Ising triangular tube, with J₁, J₂, J₃, J₄ and h

Each cell of an infinite triangular tube has spins a, b and c, each ±1. A prime marks a spin of the previous cell. The energy is the sum over cells of w = J₁(ab + bc + ac) + J₂(aa′ + bb′ + cc′) + J₃(ba′ + cb′ + ac′) + J₄abc − h(a + b + c). Bound the least energy per cell, E₀, over all sequences, for (J₁, J₂, J₃, J₄, h) = (2, 1, 2, −1, 2), (4, 4, −3, 1, 1) and (1, 4, 3, 1, 9).

A sequence is a walk v → v′ on 8 states, the last cell, and w(x) is the cost of appending x. For any function u, u(v′) − u(v) telescopes, so E₀ ≥ min [w + u(v′) − u(v)] over all steps. Any cycle's mean cost is an upper bound, and the best u reaches the minimum mean cycle.

For (2, 1, 2, −1, 2), no step is cheaper than appending +++ to −−−, so E₀ ≥ 6 − 3 − 6 − 1 − 6 = −10. Let fₖ(v) = min [w + fₖ₋₁(v′)], with f₀ = 0, be the least cost of k steps from v.

v | w(+++) | w(++−) | w(+−+) | w(+−−) | w(−++) | w(−+−) | w(−−+) | w(−−−) | f₁ | f₂ | f₃ | f₄
+++ | 8 | 0 | 0 | −4 | 0 | −4 | −4 | 4 | −4 | −12 | −18 | −26
++− | 2 | −2 | −6 | −6 | 2 | 2 | −2 | 10 | −6 | −14 | −20 | −28
+−+ | 2 | 2 | −2 | 2 | −6 | −2 | −6 | 10 | −6 | −14 | −20 | −28
+−− | −4 | 0 | −8 | 0 | −4 | 4 | −4 | 16 | −8 | −14 | −22 | −28
−++ | 2 | −6 | 2 | −2 | −2 | −6 | 2 | 10 | −6 | −14 | −20 | −28
−+− | −4 | −8 | −4 | −4 | 0 | 0 | 4 | 16 | −8 | −14 | −22 | −28
−−+ | −4 | −4 | 0 | 4 | −8 | −4 | 0 | 16 | −8 | −14 | −22 | −28
−−− | −10 | −6 | −6 | 2 | −6 | 2 | 2 | 22 | −10 | −14 | −22 | −28

Cutting the walk into free pieces of k steps gives E₀ ≥ min fₖ/k = −10, −7, −22/3, −7. Karp's algorithm finds the cycle (++− +−− +−+ −−+ −++ −+−), which gives E₀ ≤ −7, leaving gaps of 10%, 0, 1.1%, 0. Gaps are relative to the full range of the energy per cell, from the minimum to the maximum mean cycle, 29. Take u = min [fₖ + 7k] over k = 0 to 4. Then no excess Δ = w + u(v′) − u(v) + 7 is negative:

v | u | Δ(+++) | Δ(++−) | Δ(+−+) | Δ(+−−) | Δ(−++) | Δ(−+−) | Δ(−−+) | Δ(−−−)
+++ | 0 | 15 | 7 | 7 | 2 | 7 | 2 | 2 | 8
++− | 0 | 9 | 5 | 1 | 0 | 9 | 8 | 4 | 14
+−+ | 0 | 9 | 9 | 5 | 8 | 1 | 4 | 0 | 14
+−− | −1 | 4 | 8 | 0 | 7 | 4 | 11 | 3 | 21
−++ | 0 | 9 | 1 | 9 | 4 | 5 | 0 | 8 | 14
−+− | −1 | 4 | 0 | 4 | 3 | 8 | 7 | 11 | 21
−−+ | −1 | 4 | 4 | 8 | 11 | 0 | 3 | 7 | 21
−−− | −3 | 0 | 4 | 4 | 11 | 4 | 11 | 11 | 29

Δ vanishes along −+− → ++− → +−− → +−+ → −−+ → −++ → −+−, which repeats (++− +−− +−+ −−+ −++ −+−), so E₀ = J₂ − J₁ − 3J₃ = −7. No other cycle ties. A cheapest fault, …(++− +−− +−+ −−+ −++ −+−) ++− +−+ −−+ −++ −+− (++− +−− +−+ −−+ −++ −+−)…, pays 1 on ++− → +−+. Now vary h ≥ 0 alone. As E₀ is concave, certificates at the crossings and limits (not shown) prove the whole table.

a ground state | E₀ | range
(++− +−− +−+ −−+ −++ −+−) | −7 | 0 ≤ h ≤ 3
(++− +−+ −++) | −4 − h | 3 ≤ h ≤ 9
(+++) | 14 − 3h | h ≥ 9

For (4, 4, −3, 1, 1), no step is cheaper than appending −++ to +−−, so E₀ ≥ −4 − 12 − 3 − 1 − 1 = −21.

v | w(+++) | w(++−) | w(+−+) | w(+−−) | w(−++) | w(−+−) | w(−−+) | w(−−−) | f₁ | f₂ | f₃ | f₄
+++ | 13 | −5 | −5 | −3 | −5 | −3 | −3 | 11 | −5 | −24 | −43 | −62
++− | 11 | 9 | −7 | 11 | −19 | −1 | −17 | 13 | −19 | −38 | −57 | −76
+−+ | 11 | −19 | 9 | −1 | −7 | −17 | 11 | 13 | −19 | −38 | −57 | −76
+−− | 9 | −5 | 7 | 13 | −21 | −15 | −3 | 15 | −21 | −40 | −59 | −78
−++ | 11 | −7 | −19 | −17 | 9 | 11 | −1 | 13 | −19 | −38 | −57 | −76
−+− | 9 | 7 | −21 | −3 | −5 | 13 | −15 | 15 | −21 | −40 | −59 | −78
−−+ | 9 | −21 | −5 | −15 | 7 | −3 | 13 | 15 | −21 | −40 | −59 | −78
−−− | 7 | −7 | −7 | −1 | −7 | −1 | −1 | 17 | −7 | −26 | −45 | −64

So E₀ ≥ min fₖ/k = −21, −20, −59/3, −39/2. Karp's algorithm finds the cycle (++− −−+), which gives E₀ ≤ −19, leaving gaps of 5.6%, 2.8%, 1.9%, 1.4%. Gaps are relative to the full range, 36. Take u = min [fₖ + 19k] over k = 0 to 4. Then no excess Δ = w + u(v′) − u(v) + 19 is negative:

v | u | Δ(+++) | Δ(++−) | Δ(+−+) | Δ(+−−) | Δ(−++) | Δ(−+−) | Δ(−−+) | Δ(−−−)
+++ | 0 | 32 | 14 | 14 | 14 | 14 | 14 | 14 | 30
++− | 0 | 30 | 28 | 12 | 28 | 0 | 16 | 0 | 32
+−+ | 0 | 30 | 0 | 28 | 16 | 12 | 0 | 28 | 32
+−− | −2 | 30 | 16 | 28 | 32 | 0 | 4 | 16 | 36
−++ | 0 | 30 | 12 | 0 | 0 | 28 | 28 | 16 | 32
−+− | −2 | 30 | 28 | 0 | 16 | 16 | 32 | 4 | 36
−−+ | −2 | 30 | 0 | 16 | 4 | 28 | 16 | 32 | 36
−−− | 0 | 26 | 12 | 12 | 16 | 12 | 16 | 16 | 36

Δ vanishes along −−+ → ++− → −−+, which repeats (++− −−+), so E₀ = J₃ − J₁ − 3J₂ = −19. Other cycles, such as (+−+ −+−), (+−− −++) and (++− −++ +−+), have no excess either. In all, 9 steps on 6 states lie on such cycles. The largest eigenvalue of their adjacency matrix is the root 1.6180 of x² − x − 1, whose logarithm, 0.481, is the residual entropy per cell. Now vary J₂ alone.

a ground state | E₀ | range
(++−) | 3J₂ − 3 | J₂ ≤ −3
(++− −++ +−+) | −15 − J₂ | −3 ≤ J₂ ≤ 4
(++− −−+) | −7 − 3J₂ | J₂ ≥ 4

For (1, 4, 3, 1, 9), no step is cheaper than appending +++ to −−−, so E₀ ≥ 3 − 12 − 9 + 1 − 27 = −44.

v | w(+++) | w(++−) | w(+−+) | w(+−−) | w(−++) | w(−+−) | w(−−+) | w(−−−) | f₁ | f₂ | f₃ | f₄
+++ | −2 | −4 | −4 | 2 | −4 | 2 | 2 | 8 | −4 | −36 | −40 | −72
++− | −16 | −2 | −18 | 4 | −6 | 16 | 0 | 22 | −18 | −36 | −54 | −72
+−+ | −16 | −6 | −2 | 16 | −18 | 0 | 4 | 22 | −18 | −36 | −54 | −72
+−− | −30 | −4 | −16 | 18 | −20 | 14 | 2 | 36 | −30 | −38 | −66 | −74
−++ | −16 | −18 | −6 | 0 | −2 | 4 | 16 | 22 | −18 | −36 | −54 | −72
−+− | −30 | −16 | −20 | 2 | −4 | 18 | 14 | 36 | −30 | −38 | −66 | −74
−−+ | −30 | −20 | −4 | 14 | −16 | 2 | 18 | 36 | −30 | −38 | −66 | −74
−−− | −44 | −18 | −18 | 16 | −18 | 16 | 16 | 50 | −44 | −48 | −80 | −84

So E₀ ≥ min fₖ/k = −44, −24, −80/3, −21. Karp's algorithm finds the cycle (+++ −−−), which gives E₀ ≤ −18, leaving gaps of 38%, 8.8%, 13%, 4.4%. Gaps are relative to the full range, 68. Take u = min [fₖ + 18k] over k = 0 to 4. Then no excess Δ = w + u(v′) − u(v) + 18 is negative:

v | u | Δ(+++) | Δ(++−) | Δ(+−+) | Δ(+−−) | Δ(−++) | Δ(−+−) | Δ(−−+) | Δ(−−−)
+++ | 0 | 16 | 14 | 14 | 8 | 14 | 8 | 8 | 0
++− | 0 | 2 | 16 | 0 | 10 | 12 | 22 | 6 | 14
+−+ | 0 | 2 | 12 | 16 | 22 | 0 | 6 | 10 | 14
+−− | −12 | 0 | 26 | 14 | 36 | 10 | 32 | 20 | 40
−++ | 0 | 2 | 0 | 12 | 6 | 16 | 10 | 22 | 14
−+− | −12 | 0 | 14 | 10 | 20 | 26 | 36 | 32 | 40
−−+ | −12 | 0 | 10 | 26 | 32 | 14 | 20 | 36 | 40
−−− | −26 | 0 | 26 | 26 | 48 | 26 | 48 | 48 | 68

Δ vanishes along −−− → +++ → −−−, which repeats (+++ −−−), so E₀ = 3J₁ − 3J₂ − 3J₃ = −18. The only other such cycle, (++− +−+ −++), shares no state with it, so there is no residual entropy. Now vary h ≥ 0 alone.

a ground state | E₀ | range
(+++ −−−) | −18 | 0 ≤ h ≤ 9
(++− +−+ −++) | −9 − h | 9 ≤ h ≤ 17
(+++) | 25 − 3h | h ≥ 17